Thermal magnetization of the spin-½ Ising antiferromagnet in a tilted field on the simple cubic lattice at T = 10

The infinite simple cubic lattice has a site at each integer (x,y,z). Bonds join sites that differ by (1,0,0), (0,1,0) or (0,0,1). Each site has Pauli matrices X, Y, Z, and H is the sum of ZᵢZⱼ over bonds and −2 Xᵢ − Zᵢ over sites. Bound ⟨Z₁⟩, where spin 1 is on the site at (0,0,0), in any equilibrium state at temperature T = 10 that has all of H's symmetries.

Bounds are rounded outwards (lower ones down, upper ones up), unless marked "about". Gaps come from the printed numbers.

In equilibrium no local operator a can lower the free energy, which gives the energy–entropy balance ⟨a†[H,a]⟩/T ≥ ⟨a†a⟩ ln(⟨a†a⟩/⟨aa†⟩). The right side is convex, and so at least its tangent (1 + t)⟨a†a⟩ − c⟨aa†⟩ whenever c ≥ eᵗ.

Number the nearby sites 2 = (1,0,0), 3 = (−1,0,0), 4 = (0,1,0), 5 = (0,−1,0), 6 = (0,0,1), 7 = (0,0,−1), 8 = (2,0,0), 9 = (1,1,0), 10 = (1,−1,0), 11 = (1,0,1), 12 = (1,0,−1). Then [H, X₁] = 2iY₁Z₂ + 2iY₁Z₃ + 2iY₁Z₄ + 2iY₁Z₅ + 2iY₁Z₆ + 2iY₁Z₇ − 2iY₁ and [H, Z₁] = 4iY₁, and so on. Symmetry, with complex conjugation, reduces the averages needed below to m₁ = ⟨Z₁⟩, m₂ = ⟨Z₁Z₂⟩, m₃ = ⟨X₁⟩, m₄ = ⟨X₁Z₂⟩, m₅ = ⟨Z₁Z₂Z₃⟩, m₆ = ⟨Z₁Z₂Z₄⟩, m₇ = ⟨Z₂Z₃⟩, m₈ = ⟨Z₂Z₄⟩, m₉ = ⟨X₁X₂⟩, m₁₀ = ⟨Y₁Y₂⟩, m₁₁ = ⟨X₁X₂Z₃⟩, m₁₂ = ⟨X₁X₂Z₄⟩, m₁₃ = ⟨Y₁Y₂Z₃⟩ and m₁₄ = ⟨Y₁Y₂Z₄⟩. Each inequality is scaled to whole numbers.

For a lower bound:
a = X₁X₂ + iX₁Y₂ + iY₁X₂ − Y₁Y₂ has ⟨a†a⟩ = 4 − 8m₁ + 4m₂, ⟨aa†⟩ = 4 + 8m₁ + 4m₂ and ⟨a†[H,a]⟩ = −16 + 112m₁ − 96m₂ + 16m₃ − 16m₄ + 16m₅ + 64m₆ − 16m₇ − 64m₈, and with t = 0, c = 1 gives −1 + 17m₁ − 6m₂ + m₃ − m₄ + m₅ + 4m₆ − m₇ − 4m₈ ≥ 0.
a = X₂ + iY₂ + Z₂ has ⟨a†a⟩ = 3 − 2m₁ + 2m₃, ⟨aa†⟩ = 3 + 2m₁ − 2m₃ and ⟨a†[H,a]⟩ = 4 + 24m₁ − 24m₂ + 6m₃ + 12m₄, and with t = 1/4, c = 9/7 gives 71 + 1046m₁ − 336m₂ − 626m₃ + 168m₄ ≥ 0.
a = X₂ + iY₂ + Z₁X₂ + iZ₁Y₂ has ⟨a†a⟩ = 4 − 4m₂, ⟨aa†⟩ = 4 + 8m₁ + 4m₂ and ⟨a†[H,a]⟩ = 40m₁ − 40m₂ + 16m₃ − 8m₅ − 32m₆ + 8m₇ + 32m₈, and with t = 1/4, c = 9/7 gives 5 + 500m₁ + 215m₂ + 56m₃ − 28m₅ − 112m₆ + 28m₇ + 112m₈ ≥ 0.
Added with weights 192, 1, 7, these make −86 + 7810m₁ + 17m₂ − 42m₃ − 24m₄ − 4m₅ − 16m₆ + 4m₇ + 16m₈ ≥ 0. As no m exceeds 1 in size, m₁ ≥ −37/7810, about −0.005.

For an upper bound:
a = X₂ − iY₂ − Z₂ has ⟨a†a⟩ = 3 + 2m₁ + 2m₃, ⟨aa†⟩ = 3 − 2m₁ − 2m₃ and ⟨a†[H,a]⟩ = 12 − 16m₁ − 24m₂ + 10m₃ − 12m₄, and with t = 1/4, c = 9/7 gives 183 − 934m₁ − 336m₂ − 570m₃ − 168m₄ ≥ 0.
a = X₂ − iY₂ + X₁ − iY₁ has ⟨a†a⟩ = 4 + 4m₁ + 2m₉ + 2m₁₀, ⟨aa†⟩ = 4 − 4m₁ + 2m₉ + 2m₁₀ and ⟨a†[H,a]⟩ = 8 − 40m₁ − 48m₂ + 8m₃ − 8m₄ + 8m₉ + 8m₁₀ − 4m₁₁ − 16m₁₂ − 4m₁₃ − 16m₁₄, and with t = 1/4, c = 9/7 gives 66 − 990m₁ − 336m₂ + 56m₃ − 56m₄ + 61m₉ + 61m₁₀ − 28m₁₁ − 112m₁₂ − 28m₁₃ − 112m₁₄ ≥ 0.
a = X₂ − iY₂ − X₁ + iY₁ has ⟨a†a⟩ = 4 + 4m₁ − 2m₉ − 2m₁₀, ⟨aa†⟩ = 4 − 4m₁ − 2m₉ − 2m₁₀ and ⟨a†[H,a]⟩ = 8 − 40m₁ − 48m₂ + 8m₃ + 8m₄ − 8m₉ − 8m₁₀ + 4m₁₁ + 16m₁₂ + 4m₁₃ + 16m₁₄, and with t = 1/4, c = 9/7 gives 66 − 990m₁ − 336m₂ + 56m₃ + 56m₄ − 61m₉ − 61m₁₀ + 28m₁₁ + 112m₁₂ + 28m₁₃ + 112m₁₄ ≥ 0.
a = X₂ − iY₂ − Z₁X₂ + iZ₁Y₂ has ⟨a†a⟩ = 4 − 4m₂, ⟨aa†⟩ = 4 − 8m₁ + 4m₂ and ⟨a†[H,a]⟩ = 16 − 40m₁ − 56m₂ + 16m₃ + 8m₅ + 32m₆ + 8m₇ + 32m₈, and with t = 1/2, c = 5/3 gives 17 − 130m₁ + 53m₂ + 12m₃ + 6m₅ + 24m₆ + 6m₇ + 24m₈ ≥ 0.
a = X₁X₂ − iX₁Y₂ − iY₁X₂ − Y₁Y₂ has ⟨a†a⟩ = 4 + 8m₁ + 4m₂, ⟨aa†⟩ = 4 − 8m₁ + 4m₂ and ⟨a†[H,a]⟩ = 16 − 48m₁ − 64m₂ + 16m₃ + 16m₄ − 16m₅ − 64m₆ − 16m₇ − 64m₈, and with t = 1/2, c = 5/3 gives 17 − 226m₁ − 43m₂ + 12m₃ + 12m₄ − 12m₅ − 48m₆ − 12m₇ − 48m₈ ≥ 0.
Added with weights 1, 1, 1, 32, 16, these make 1131 − 10690m₁ + 118m₃ + 24m₄ ≥ 0. As no m exceeds 1 in size, m₁ ≤ 1273/10690, about 0.119.

Imposing this for every a on k connected sites, at 12 equally spaced t up to ±0.6875, with stationarity and positive density matrices on k + 1 sites, is a semidefinite program. Gaps are relative to the last interval's midpoint, 0.0585.
k | shapes of k sites | unknown averages | m₁ ≥ | m₁ ≤ | gap | time
1 | 1 | 6 | −0.159 | 0.234 | 672% | 0.05 s
2 | 1 | 34 | 0.024 | 0.090 | 113% | 0.1 s
3 | 2 | 291 | 0.033 | 0.084 | 87% | 6 s

At k = 3, the range is [−0.959, 0.907] without the balance inequalities, [−0.002, 0.135] with only the negative t, [0.028, 0.086] with only the positive t, and [0.032, 0.085] with four t up to ±0.5625. Leaving out stationarity gives [0.026, 0.092]. At other temperatures, with the t spaced to suit, it is [0.019, 0.024] at T = 40, [0.030, 0.046] at T = 20, [0.002, 0.142] at T = 5 and [−0.034, 0.184] at T = 5/2.